Li₃Be¹²⁺ as a butterfly: a lower bound from the local energy, built term by term

An electron moves around these fixed nuclei, with positions (x, y, z) in bohr:
  1: charge 4 at (0, 0.119, −0.054)
  2: charge 3 at (0, −0.201, −0.054)
  3: charge 3 at (0.24, −0.041, 0.09)
  4: charge 3 at (−0.24, −0.041, 0.09)
E is the ground-state energy. In atomic units, without the constant repulsion between the nuclei, H = −∇²/2 + V, where V is the sum over the nuclei of −(charge)/(distance from the nucleus). Write Δ for ∇².
A variational calculation with many Gaussians gives E ≈ −36.77 (computed). The task is to prove a lower bound without a basis set.

Terms that are alike share a coefficient, and are written as sums:
  Σ is over all the nuclei
  Σ_A is over nucleus 1
  Σ_B is over nucleus 2
  Σ_C is over nuclei 3 and 4
  Σ_K is over the pair (1, 2), 0.32 apart
  Σ_L is over the pairs (1, 3) and (1, 4), 0.32 apart
  Σ_M is over the pairs (2, 3) and (2, 4), 0.32 apart
Inside a sum, a is the electron's distance from the first nucleus and b from the second. So |∇a| = 1 and Δa = 2/a, and c = ∇a·∇b is the cosine of the angle between the directions to the two nuclei. Also r² = x² + y² + z².

The local energy of φ = exp(−S) is
  W = Hφ/φ = V + ΔS/2 − |∇S|²/2.
For any state ψ, integration by parts gives ⟨ψ|H − W|ψ⟩ = ∫|∇ψ − ψ∇φ/φ|²/2 ≥ 0, so E ≥ inf W (Barta's inequality). Here S must be finite inside the region. It may have cusps, but no kink across a surface, which would add a delta function to W. W is concave in the coefficients of S, so optimizing them is a convex problem with one constraint for each configuration, and only a few constraints are active. Adding a multiple of f to S changes W at the rate Δf/2 − ∇S·∇f. It can raise the best bound by at most its coefficient times the sum of these rates, weighted by the active constraints' Lagrange multipliers. Limits are for ε → 0⁺. Where W diverges, the constraint is that its leading coefficient is not negative, and the rates are those of that coefficient. The rates use the printed coefficients. Multipliers and optimized values are only computed. The multipliers add up to 1, apart from those where W diverges, and negligible ones are left out. “Proved” means that W ≥ the bound was verified for all configurations by interval arithmetic on boxes, with 1/r as a coordinate far away, and with each pole bounded through its coefficient. Proved bounds are rounded down, and the gaps and their percentages come from the bounds and E as printed.

Start with S = α Σ_A(a) + β Σ_B(a) + γ Σ_C(a), a product of orbitals on all the nuclei. W's poles at the nuclei must not be negative, so α ≥ 4, β ≥ 3 and γ ≥ 3. But far away all the ∇a are parallel, so |∇S|² tends to at least 169, and the best bound is only −169/2. S needs each cusp only near its own nucleus.

Each new term comes from a scan of simple ones, with additive constants sized from the variational calculation. Every candidate in turn is added, with all the coefficients roughly optimized, and one is picked by how close its bound comes to the computed E, with a penalty for a long formula. The other candidates shown are sampled afterwards, favouring those that gain, but leaving out any that beat it or nearly tie. Pairs of the candidates shown are tried too, though some may be skipped. A pair is kept only if it looks clearly better than those tried that include the term picked and have no tiny coefficient. The search also tries dropping a term that it added earlier. These tries are reported only when they are adopted.

Round 1. About 320 candidates are tried for a term δf, including these:
  f = y/(0.02 + r²), Δf = 8r²y/(0.02 + r²)³ − 10y/(0.02 + r²)².
  f = ln(2 Σ_A(exp(−4a)) + Σ_B(exp(−4a)) + Σ_C(exp(−4a))).
  f = ln(Σ(a)), for which, with m for the sum, ∇m = Σ((1)∇a), Δm = Σ(2/a) and Δf = Δm/m − |∇m|²/m².
  f = Σ_M(ab/(0.2 + a + b)), Δf = Σ_M(2a/(b(0.2 + a + b)) + 2b/(a(0.2 + a + b)) + 2c/(0.2 + a + b) − 2a(2 + c)/(0.2 + a + b)² − 2b(2 + c)/(0.2 + a + b)² + 4ab(1 + c)/(0.2 + a + b)³).
  f = ln(0.03 Σ_A(exp(−4a)) + Σ_B(exp(−4a)) + Σ_C(exp(−4a))).
  f = Σ_L(ab/(a + b)), Δf = Σ_L(2a/(b(a + b)) + 2b/(a(a + b)) + 2c/(a + b) − 2a(2 + c)/(a + b)² − 2b(2 + c)/(a + b)² + 4ab(1 + c)/(a + b)³).
With all the coefficients optimized again:
  f | best δ | bound
  y/(0.02 + r²) | no gain (meaning under about 1% of what is left to gain)
  ln(2 Σ_A(exp(−4a)) + Σ_B(exp(−4a)) + Σ_C(exp(−4a))) | −1.3 | −37.8
  ln(Σ(a)) | 1.2 | −72.7
  Σ_M(ab/(0.2 + a + b)) | 5.2 | −47.9
  ln(0.03 Σ_A(exp(−4a)) + Σ_B(exp(−4a)) + Σ_C(exp(−4a))) | −1.3 | −44.6
  Σ_L(ab/(a + b)) | 3.8 | −47.9
Keep ln(2 Σ_A(exp(−4a)) + Σ_B(exp(−4a)) + Σ_C(exp(−4a))), so that S = α Σ_A(a) + β Σ_B(a) + γ Σ_C(a) + δ ln(2 Σ_A(exp(−4a)) + Σ_B(exp(−4a)) + Σ_C(exp(−4a))).
With δ = −1.3, γ = 0.48, β = 0.7 and α = 0.53, E ≥ −37.86 is proved, which leaves a gap of 1.1 to the computed E.
At the optimum, the active constraints are:
  (1) (0, 0.04, 0.16), 0.23 from nucleus 1: multiplier 0.53
  (2) (0, −0.25, −0.14), 0.099 from nucleus 2: multiplier 0.29
  (3) (0, 0.22, −0.07), 0.10 from nucleus 1: multiplier 0.18

Round 2. About 280 candidates are tried for a term ηf, including these:
  f = Σ_L(a/(1 + b)), Δf = Σ_L(2/(a(1 + b)) − 2a/(b(1 + b)²) − 2c/(1 + b)² + 2a/(1 + b)³).
  f = Σ_L(ln(0.02 + ab)), Δf = Σ_L(2a/(b(0.02 + ab)) + 2b/(a(0.02 + ab)) + 2c/(0.02 + ab) − a²/(0.02 + ab)² − b²/(0.02 + ab)² − 2abc/(0.02 + ab)²).
  f = Σ_L(1/(0.05 + ab)), Δf = Σ_L(−2a/(b(0.05 + ab)²) − 2b/(a(0.05 + ab)²) − 2c/(0.05 + ab)² + 2a²/(0.05 + ab)³ + 2b²/(0.05 + ab)³ + 4abc/(0.05 + ab)³).
  f = ln(Σ(1/(0.3 + a²))), for which, with m for the sum, ∇m = Σ((−2a/(0.3 + a²)²)∇a), Δm = Σ(8a²/(0.3 + a²)³ − 6/(0.3 + a²)²) and Δf = Δm/m − |∇m|²/m².
  f = √(0.2 + r²), Δf = 3/√(0.2 + r²) − r²/((0.2 + r²)√(0.2 + r²)).
With all the coefficients optimized again:
  f | rates at (1), (2), (3) | weighted sum | best η | bound
  Σ_L(a/(1 + b)) | 0.23, −3.6, 3.9 | −0.22 | −0.20 | −37.81
  Σ_L(ln(0.02 + ab)) | −1.6, −35, −7.1 | −12 | −0.0094 | −37.73
  Σ_L(1/(0.05 + ab)) | 75, 200, 200 | 130 | 0.0011 | −37.71
  ln(Σ(1/(0.3 + a²))) | −2.6, 1.2, 1.9 | −0.69 | −0.78 | −37.41
  √(0.2 + r²) | 1.4, −0.84, −0.35 | 0.44 | 1.7 | −37.26
Keep √(0.2 + r²), so that S = α Σ_A(a) + β Σ_B(a) + γ Σ_C(a) + δ ln(2 Σ_A(exp(−4a)) + Σ_B(exp(−4a)) + Σ_C(exp(−4a))) + η√(0.2 + r²).
With η = 1.7, δ = −1.47, γ = 0.16, β = 0.4 and α = −0.14, E ≥ −37.28 is proved, which leaves a gap of 0.51.
At the optimum, the active constraints are:
  (1) (0, −0.36, −0.12), 0.17 from nucleus 2: multiplier 0.37
  (2) (0, −0.04, 0.08), 0.21 from nuclei 1 and 2: multiplier 0.36
  (3) (0.274, 0.082, 0.017), 0.15 from nucleus 3: multiplier 0.22
  (4) (0, 0.15, −0.06), 0.032 from nucleus 1: multiplier 0.05

Round 3. About 270 candidates are tried for a term ζf, including these:
  f = Σ_K((a − b)²/(a + b)²), Δf = Σ_K(4(a − b)/(a(a + b)²) − 4(a − b)/(b(a + b)²) + 4(1 − c)/(a + b)² − 4(a − b)²/(a(a + b)³) − 4(a − b)²/(b(a + b)³) + 12(1 + c)(a − b)²/(a + b)⁴).
  f = Σ_M(1/(0.05 + ab)), Δf = Σ_M(−2a/(b(0.05 + ab)²) − 2b/(a(0.05 + ab)²) − 2c/(0.05 + ab)² + 2a²/(0.05 + ab)³ + 2b²/(0.05 + ab)³ + 4abc/(0.05 + ab)³).
  f = Σ_M(ab/(0.1 + a + b)), Δf = Σ_M(2a/(b(0.1 + a + b)) + 2b/(a(0.1 + a + b)) + 2c/(0.1 + a + b) − 2a(2 + c)/(0.1 + a + b)² − 2b(2 + c)/(0.1 + a + b)² + 4ab(1 + c)/(0.1 + a + b)³).
  f = ln(0.03 Σ_A(exp(−5a)) + Σ_B(exp(−5a)) + Σ_C(exp(−5a))).
  f = Σ_L(a/(0.2 + b)), Δf = Σ_L(2/(a(0.2 + b)) − 2a/(b(0.2 + b)²) − 2c/(0.2 + b)² + 2a/(0.2 + b)³).
With all the coefficients optimized again:
  f | rates at (1), (2), (3), (4) | weighted sum | best ζ | bound
  Σ_K((a − b)²/(a + b)²) | 5.53, 13.5, 1.55, −147 | −0.10 | no gain
  Σ_M(1/(0.05 + ab)) | 400, −150, 160, 230 | 140 | 0.00071 | −37.18
  Σ_M(ab/(0.1 + a + b)) | −2.5, 1.9, −0.96, −2.8 | −0.59 | −0.11 | −37.23
  ln(0.03 Σ_A(exp(−5a)) + Σ_B(exp(−5a)) + Σ_C(exp(−5a))) | 12, −9.0, −3.4, 8.7 | 0.89 | no gain
  Σ_L(a/(0.2 + b)) | −6.6, 7.5, −2.9, 89 | 4.1 | 0.024 | −37.20
Keep Σ_M(1/(0.05 + ab)), so that S = α Σ_A(a) + β Σ_B(a) + γ Σ_C(a) + δ ln(2 Σ_A(exp(−4a)) + Σ_B(exp(−4a)) + Σ_C(exp(−4a))) + η√(0.2 + r²) + ζ Σ_M(1/(0.05 + ab)).
With ζ = 0.0007, η = 1.6, δ = −1.46, γ = 0.21, β = 0.416 and α = −0.1, E ≥ −37.21 is proved, which leaves a gap of 0.44.

So far, S = −0.1 Σ_A(a) + 0.416 Σ_B(a) + 0.21 Σ_C(a) − 1.46 ln(2 Σ_A(exp(−4a)) + Σ_B(exp(−4a)) + Σ_C(exp(−4a))) + 1.6√(0.2 + r²) + 0.0007 Σ_M(1/(0.05 + ab))
gives E ≥ −37.21. The gap is 1.2% of the binding energy, −E.

The search went further. Those steps are left out, as each gained little or was not proved, but they did lead to a better bound. The best one proved is E ≥ −37.15, which leaves a gap of 0.38, and comes from
  S = −0.07 Σ_A(a) + 0.408 Σ_B(a) + 0.169 Σ_C(a) − 1.447 ln(2 Σ_A(exp(−4a)) + Σ_B(exp(−4a)) + Σ_C(exp(−4a))) + 1.3√(0.2 + r²) + 0.0006 Σ_M(1/(0.05 + ab)) − 0.2 ln(Σ(1/(0.3 + a²))).